Anticommutation bounds for the XY model in a field on a 12-site fragment of the square lattice

With Pauli matrices X, Y, Z on 12 sites, H is the sum of
4XᵢXⱼ − YᵢYⱼ on i–j = 1–2, 1–4, 3–4, 3–5, 4–6, 5–6, 5–7, 6–8, 7–8, 7–9, 8–10, 9–10, 9–12, 11–12
−2Zᵢ on every site
Bound its lowest eigenvalue E₀.

Bounds, including those on the stars' eigenvalues, are rounded outwards (lower ones down, upper ones up). Percentages come from the printed bounds.

The 40 terms alone give E₀ ≥ −14×4 − 14×1 − 12×2 = −94. If strings P anticommute in pairs, (Σ cP)² = Σ c². Split H into such groups, and add up their minima:
  4X₁X₂ − 2Z₂ ≥ −√20
  −Y₁Y₂ + 4X₁X₄ − 2Z₁ ≥ −√21
  −Y₁Y₄ + 4X₄X₆ − 2Z₄ ≥ −√21
  4X₃X₄ − Y₃Y₅ ≥ −√17
  −Y₃Y₄ + 4X₃X₅ − 2Z₃ ≥ −√21
  −Y₄Y₆ + 4X₅X₆ − 2Z₆ ≥ −√21
  −Y₅Y₆ + 4X₅X₇ − 2Z₅ ≥ −√21
  −Y₅Y₇ + 4X₇X₈ − 2Z₇ ≥ −√21
  4X₆X₈ − Y₇Y₈ ≥ −√17
  −Y₆Y₈ + 4X₈X₁₀ − 2Z₈ ≥ −√21
  4X₇X₉ − Y₉Y₁₀ − 2Z₉ ≥ −√21
  −Y₇Y₉ + 4X₉X₁₂ ≥ −√17
  −Y₈Y₁₀ + 4X₉X₁₀ − 2Z₁₀ ≥ −√21
  −Y₉Y₁₂ + 4X₁₁X₁₂ − 2Z₁₂ ≥ −√21
  −Y₁₁Y₁₂ − 2Z₁₁ ≥ −√5
So E₀ ≥ −√20 − 10×√21 − 3×√17 − √5 ≥ −64.904.

Halving some terms between two groups does better:
  4X₁X₂ − 2Z₂ ≥ −√20
  −Y₁Y₂ + 4X₁X₄ − 2Z₁ ≥ −√21
  −Y₁Y₄ + 4X₄X₆ − Z₄ ≥ −√18
  4X₃X₄ − Y₄Y₆ − Z₄ ≥ −√18
  −Y₃Y₄ + 4X₃X₅ − 2Z₃ ≥ −√21
  −Y₃Y₅ + 2X₅X₆ − Z₅ ≥ −√6
  2X₅X₆ − Y₅Y₇ − Z₅ ≥ −√6
  −Y₅Y₆ + 4X₆X₈ − 2Z₆ ≥ −√21
  4X₅X₇ − Y₇Y₈ − Z₇ ≥ −√18
  −Y₆Y₈ + 4X₈X₁₀ − 2Z₈ ≥ −√21
  4X₇X₈ − Y₇Y₉ − Z₇ ≥ −√18
  2X₇X₉ − Y₉Y₁₀ − Z₉ ≥ −√6
  2X₇X₉ − Y₉Y₁₂ − Z₉ ≥ −√6
  −Y₈Y₁₀ + 4X₉X₁₀ − 2Z₁₀ ≥ −√21
  4X₉X₁₂ − Y₁₁Y₁₂ − 2Z₁₂ ≥ −√21
  4X₁₁X₁₂ − 2Z₁₁ ≥ −√20
So E₀ ≥ −2×√20 − 6×√21 − 4×√18 − 4×√6 ≥ −63.209.

Or split H into stars, each with the field on a site and half of each of its bonds. Their lowest eigenvalues are at least −4.583 for {1,3,10,12}, −3.202 for {2,11} and −6.425 for {4…9}, so E₀ ≥ −63.286.

From above, take a stabilizer state with X₁X₂ = X₁X₄ = X₃X₄ = X₃X₅ = X₄X₆ = X₅X₇ = X₆X₈ = X₇X₉ = X₈X₁₀ = X₉X₁₂ = X₁₁X₁₂ = −1. Then X₅X₆ = X₃X₄·X₃X₅·X₄X₆ = −1, X₇X₈ = X₃X₄·X₃X₅·X₄X₆·X₅X₇·X₆X₈ = −1 and X₉X₁₀ = X₃X₄·X₃X₅·X₄X₆·X₅X₇·X₆X₈·X₇X₉·X₈X₁₀ = −1. The other 26 terms average 0, as each anticommutes with one of these (Y₁Y₂ with X₁X₄, Y₁Y₄ with X₁X₂, Y₃Y₄ with X₁X₄, Y₃Y₅ with X₃X₄, Y₄Y₆ with X₁X₄, Y₅Y₆ with X₃X₅, Y₅Y₇ with X₃X₅, Y₆Y₈ with X₄X₆, …). So E₀ ≤ −14×4 = −56.

A Lanczos vector on 4096 states certifies E₀ ≤ −60.06563. Relative to that upper bound, the groups are 5.2% off, the stars 5.4% and the stabilizer state 6.8%. A moment bound minimizes ⟨H⟩ requiring only ⟨O†O⟩ ≥ 0, for O in the span of 1 and:
  the 36 single Paulis (114 moments after symmetry): E₀ ≥ −70.047, 17% off
  the 40 terms, knowing only which anticommute (Lovász): E₀ ≥ −62.781, 4.5% off
  the terms, with their true products (355 moments): E₀ ≥ −62.142, 3.5% off
  + all strings on a site or bond (1247 moments, 1 s): E₀ ≥ −60.350, 0.47% off
  + products of touching terms (2457 moments, 6 s): E₀ ≥ −60.111, 0.076% off

Uncertified means of each type of term:
term | Lovász | last relaxation | a ground state
XX | −0.892 | −0.918 | −0.920
YY | 0.250 | 0.132 | 0.126
Z | 0.388 | 0.285 | 0.282